A particle in a polyiamond of 35 triangles

·· ·· ▲A ▼B ▲C ·· ▲D ·· ·· ··
▼E ▲F ▼G ▲H ▼I ▲J ▼K ▲L ▼M ··
▲N ▼O ▲P ▼Q ▲R ▼S ▲T ▼U ▲V ··
·· ·· ▼W ▲X ▼Y ▲Z ▼a ▲b ▼c ▲d
·· ·· ·· ▼e ▲f ▼g ▲h ▼i ·· ··

These equilateral triangles of side 1 are joined along their common edges. Bound the lowest eigenvalue λ₁ of the continuum −∇² with hard walls. Which corners limit the accuracy?

Bounds are rounded outwards (lower ones down, upper ones up), and the tabulated levels μ are rounded down. Gaps come from the printed bounds.

The area is 35√3/4, so Faber–Krahn gives λ₁ ≥ 1.198. Along the three lattice directions, chord lengths ℓ are at most (5, 5, 4) in J, R, S and T; (5, 4, 4) in K, L, U, Y, Z and a; (4, 4, 4) in X. Each chord costs at least π²/ℓ², |∇ψ|² is 2/3 of the three squared derivatives' sum, and no triangle, listed or not, has a smaller Σ1/ℓ² than the first, so λ₁ ≥ (2π²/3)(1/25 + 1/25 + 1/16) ≥ 0.9376.

Crouzeix–Raviart functions are linear on each triangle and match only at edge midpoints. Their lowest level μ obeys μu = 16u − 4s, where s sums u over the other edges of an edge's two triangles. By Collatz–Wielandt, the largest s/u for any positive u on the 43 inner edges bounds μ from below:

edge | u | s | s/u ≤
AB | 12 | 29 + 15 = 44 | 3.667
AG | 29 | 12 + 38 + 57 = 107 | 3.690
BC | 15 | 12 + 41 = 53 | 3.534
CI | 41 | 15 + 66 + 69 = 150 | 3.659
DK | 29 | 62 + 45 = 107 | 3.690
EF | 20 | 38 + 34 = 72 | 3.600
FG | 38 | 29 + 20 + 34 + 57 = 140 | 3.685
FO | 34 | 20 + 38 + 22 + 45 = 125 | 3.677
GH | 57 | 29 + 38 + 66 + 76 = 209 | 3.667
HI | 66 | 41 + 57 + 76 + 69 = 243 | 3.682
HQ | 76 | 57 + 66 + 68 + 89 = 280 | 3.685
IJ | 69 | 41 + 66 + 62 + 86 = 255 | 3.696
JK | 62 | 29 + 69 + 86 + 45 = 229 | 3.694
JS | 86 | 69 + 62 + 96 + 90 = 317 | 3.687
KL | 45 | 29 + 62 + 26 + 49 = 166 | 3.689
LM | 26 | 45 + 49 = 94 | 3.616
LU | 49 | 45 + 26 + 70 + 39 = 180 | 3.674
NO | 22 | 34 + 45 = 79 | 3.591
OP | 45 | 34 + 22 + 68 + 41 = 165 | 3.667
PQ | 68 | 76 + 45 + 41 + 89 = 251 | 3.692
PW | 41 | 45 + 68 + 38 = 151 | 3.683
QR | 89 | 76 + 68 + 96 + 89 = 329 | 3.697
RS | 96 | 86 + 89 + 89 + 90 = 354 | 3.688
RY | 89 | 89 + 96 + 64 + 77 = 326 | 3.663
ST | 90 | 86 + 96 + 70 + 80 = 332 | 3.689
TU | 70 | 49 + 90 + 80 + 39 = 258 | 3.686
Ta | 80 | 90 + 70 + 74 + 60 = 294 | 3.675
UV | 39 | 49 + 70 + 25 = 144 | 3.693
Vc | 25 | 39 + 36 + 17 = 92 | 3.680
WX | 38 | 41 + 64 + 32 = 137 | 3.606
XY | 64 | 89 + 38 + 32 + 77 = 236 | 3.688
Xe | 32 | 38 + 64 + 16 = 118 | 3.688
YZ | 77 | 89 + 64 + 74 + 56 = 283 | 3.676
Za | 74 | 80 + 77 + 56 + 60 = 273 | 3.690
Zg | 56 | 77 + 74 + 27 + 27 = 205 | 3.661
ab | 60 | 80 + 74 + 36 + 31 = 221 | 3.684
bc | 36 | 25 + 60 + 31 + 17 = 133 | 3.695
bi | 31 | 60 + 36 + 16 = 112 | 3.613
cd | 17 | 25 + 36 = 61 | 3.589
ef | 16 | 32 + 27 = 59 | 3.688
fg | 27 | 56 + 16 + 27 = 99 | 3.667
gh | 27 | 56 + 27 + 16 = 99 | 3.667
hi | 16 | 31 + 27 = 58 | 3.625

So μ ≥ 16 − 4×329/89 = 108/89, from QR. Liu's bound 1/λ₁ ≤ 1/μ + (0.1893h)² allows for what such functions miss on triangles of side h. With h = 1 it gives λ₁ ≥ 1.162. From above, take a continuous piecewise linear ψ with these values on the lattice with h = 1/2, where dots lie on the wall:

             ·   ·   ·       ·
           ·   3   3   ·   ·   ·
 ·   ·   ·   5   7   6   ·   3   ·   ·   ·
   ·   2   6  10  12  11   9   6   3   ·
     ·   5  10  14  16  16  13   8   ·
   ·   2   7  13  17  19  17  13   7   ·
 ·   ·   ·   8  14  18  19  16  11   5   ·
           ·   8  14  16  16  12   7   2   ·
             ·   7  11  12  10   6   ·   ·   ·
               ·   4   6   6   4   ·
                 ·   ·   ·   ·   ·

With Σψ² = 5983 and Σψψ′ = 16302 over neighbouring pairs, λ₁ ≤ 32(17949 − 16302)/(17949 + 16302) ≤ 1.539. On finer meshes, the same two methods give:

h | edges | μ | lower | upper | gap/upper | time
1/2 | 191 | 1.386 | 1.369 | 1.531 | 11% | 10 ms
1/4 | 802 | 1.4239 | 1.419 | 1.475 | 3.8% | 30 ms
1/8 | 3284 | 1.4379 | 1.436 | 1.457 | 1.4% | 60 ms
1/16 | 13288 | 1.4432 | 1.4429 | 1.4504 | 0.52% | 0.9 s (also bounding λ₂ to λ₅)

The finest mesh also proves λ₂ ≥ ρ = 3.06. For a normalized trial state u of energy Λ < ρ and a field σ with div σ = −Λu, let η² = ∫|σ − ∇u|². Lehmann–Goerisch gives 1/λ₁ ≤ 1/Λ + ρη²/(Λ²(ρ − Λ)).

degree | triangles | η² | lower | upper Λ | gap/upper | time
2 | 140 | 0.013 | 1.431 | 1.4562 | 1.7% | 20 ms
4 | 140 | 0.0032 | 1.4426 | 1.4487 | 0.42% | 20 ms
2 | 272, graded | 0.00192 | 1.4447 | 1.4484 | 0.26% | 20 ms
4 | 404, graded | 1.5×10⁻⁵ | 1.446617 | 1.4466463 | 0.0020% | 60 ms

At a corner of angle θ, ψ grows as r to the power 180°/θ. With degree 4 and no grading, the small triangles that touch singular corners hold these shares of η²:

corner shared by | angle | exponent | share
CDIJK | 300° | 3/5 | 74.3%
LMUV | 240° | 3/4 | 6.1%
NOPW | 240° | 3/4 | 5.8%
bcdi | 240° | 3/4 | 4.3%
DKLM | 240° | 3/4 | 3.6%
AEFG | 240° | 3/4 | 3.4%
EFNO | 240° | 3/4 | 2.1%
the other four together | – | – | 0.1%

The rest of the mesh holds 0.3%.